A correlation in the Ising ferromagnet on the honeycomb lattice

The infinite honeycomb lattice has sites A and B in each cell (x,y). The bonds are A–B, A–B(−1,0), A–B(0,−1) and their translates, where a bare letter means cell 0. Each site has a spin + or −, and δᵢⱼ is 1 for equal spins and 0 otherwise. The Boltzmann weight has a factor (5/3)^δᵢⱼ for each bond. Up to a shift of the energy's zero, that is H = −ΣJσᵢσⱼ with βJ = 0.255. Bound ⟨δᵢⱼ⟩ on sites B and B(1,0), averaged over the lattice's symmetries, in any periodic Gibbs state.

Bounds are rounded outwards (lower ones down, upper ones up), and the gaps between them come from the printed numbers.

Averaging over lattice symmetries and reversing all spins keeps a state Gibbs. In a Gibbs state any finite set of free sites has Boltzmann probabilities given its boundary (the Dobrushin–Lanford–Ruelle equations), but the boundary's distribution is unknown. So any quantity's average lies between its least and greatest conditional mean, and terms that average to zero by symmetry may be added to it first. The tables give these conditional means, with one boundary state for each distinct row of means, and in each ⟨X⟩ is the wanted average.

Let site 0 = A be free, with the boundary 1 = B, 2 = B(−1,0), 3 = B(0,−1). Take X = (δ₁₂ + δ₁₃ + δ₂₃)/3.
boundary | odds +:− | X
+++ | 125:27 | 1
++− | 5:3 | 1/3
X is least at ++−, so ⟨X⟩ ≥ 1/3. X is greatest at +++, so ⟨X⟩ ≤ 1.

Let sites 0 = B(−1,0) and 1 = A be free, with the boundary 2 = A(−1,0), 3 = A(−1,1), 4 = B, 5 = B(0,−1). Take X = (δ₀₄ + δ₀₅ + δ₁₂ + δ₁₃)/4 and Y = (δ₂₃ + δ₄₅)/2. By symmetry ⟨X⟩ = ⟨Y⟩.
boundary | odds ++:+−:−+:−− | X | Y | X − (2/13)(X − Y) | X + (5/13)(X − Y)
++++ | 625:135:135:81 | 95/122 | 1 | 0.813 | 550/793
+++− | 125:75:27:45 | 9/17 | 1/2 | 0.525 | 0.541
++−− | 375:625:81:375 | 57/182 | 1 | 991/2366 | 0.049
+−+− | 5:3:3:5 | 1/2 | 0 | 0.423 | 0.692
X − (2/13)(X − Y) is least at ++−−, so ⟨X⟩ ≥ 991/2366. X + (5/13)(X − Y) is greatest at ++++, so ⟨X⟩ ≤ 550/793.

Let sites 0 = B(0,−1), 1 = A(1,−1) and 2 = A be free, with the boundary 3 = A(0,−1), 4 = B(1,−1), 5 = B(1,−2), 6 = B, 7 = B(−1,0). Take X = (δ₀₄ + δ₀₆)/2, Y = δ₁₂, V = (δ₀₅ + δ₀₇ + δ₁₂ + δ₁₃ + δ₂₃ + δ₄₅ + δ₄₆ + δ₆₇)/8 and W = δ₄₆. By symmetry ⟨X⟩ = ⟨Y⟩, ⟨X⟩ = ⟨V⟩ and ⟨X⟩ = ⟨W⟩.
boundary | X | Y | V | W | X − (13/20)(X − Y) − (9/29)(X − V) + (1/26)(X − W) | X − (9/7)(X − Y) + (3/7)(X − V) − (1/36)(X − W)
+++++ | 361/496 | 0.6598 | 0.8316 | 1 | 0.705 | 0.603
++++− | 19/28 | 61/112 | 543/896 | 1 | 0.557 | 0.546
+++−+ | 1/2 | 61/112 | 471/896 | 0 | 0.556 | 0.533
+++−− | 1/2 | 255/608 | 143/256 | 0 | 0.485 | 0.357
++−+− | 5/8 | 17/32 | 107/256 | 1 | 0.485 | 3245/5376
++−−+ | 1/2 | 17/32 | 83/256 | 0 | 0.48499 | 0.602
++−−− | 1/2 | 91/176 | 51/128 | 0 | 0.499 | 0.552
+−+−+ | 3/8 | 17/32 | 123/256 | 1 | 0.485 | 0.548
+−+−− | 19/44 | 91/176 | 0.540 | 1 | 0.499 | 0.511
+−−−− | 361/736 | 0.6179 | 0.6444 | 1 | 0.601 | 0.602
X − (13/20)(X − Y) − (9/29)(X − V) + (1/26)(X − W) is least at ++−−+, so ⟨X⟩ ≥ 0.4849. X − (9/7)(X − Y) + (3/7)(X − V) − (1/36)(X − W) is greatest at ++−+−, so ⟨X⟩ ≤ 3245/5376.

Using every such identity gives a linear program for the boundary states' probabilities. Each row below adds one set of free sites, which replaces any that it contains. Gaps are relative to |⟨δᵢⱼ⟩ − 1/2|, the distance from random states, which is 0.0337 at the last row's midpoint.
region added | unknowns | ⟨δᵢⱼ⟩ ≥ | ⟨δᵢⱼ⟩ ≤ | gap | time
each single site | 2 | 0.333 | 1.000 | 1979% | <0.01 s
B(−1,0), A | 5 | 0.421 | 0.694 | 810% | <0.01 s
B(0,−1), A(1,−1), A | 10 | 0.489 | 0.603 | 338% | 0.01 s
A, B, A(1,0), A(0,1) | 10 | 0.499 | 0.603 | 309% | <0.01 s
B(0,−1), A(1,−1), A, B, A(1,0) | 30 | 0.514 | 0.574 | 178% | 0.05 s
B(0,−1), A(1,−1), B(1,−1), A, B, A(1,0) | 18 | 0.514 | 0.574 | 178% | 0.03 s
B(0,−1), A(1,−1), B(1,−1), A, B, A(1,0), A(0,1) | 36 | 0.525 | 0.544 | 56% | 0.1 s
B(1,−2), B(0,−1), A(1,−1), B(1,−1), A, B, A(1,0), A(0,1) | 44 | 0.526 | 0.543 | 50% | 0.2 s
B(0,−1), A(1,−1), B(1,−1), A, B, A(1,0), B(1,0), A(0,1), A(1,1) | 172 | 0.5305 | 0.5368 | 19% | 5 s
B(0,−1), A(1,−1), B(1,−1), A, B, A(1,0), B(1,0), A(0,1), B(0,1), A(1,1) | 88 | 0.5306 | 0.5368 | 18% | 2 s

In row 7, the range is [0.502, 0.578] from one region and its own symmetries alone, the same with identities between single sites and [0.524, 0.545] with those between pairs. With the weight (5/3)^(δᵢⱼ) changed to w^(δᵢⱼ), row 7 gives [0.503, 0.505] at w = 6/5, [0.509, 0.512] at w = 4/3, [0.558, 0.698] at w = 5/2 and [0.588, 0.922] at w = 4.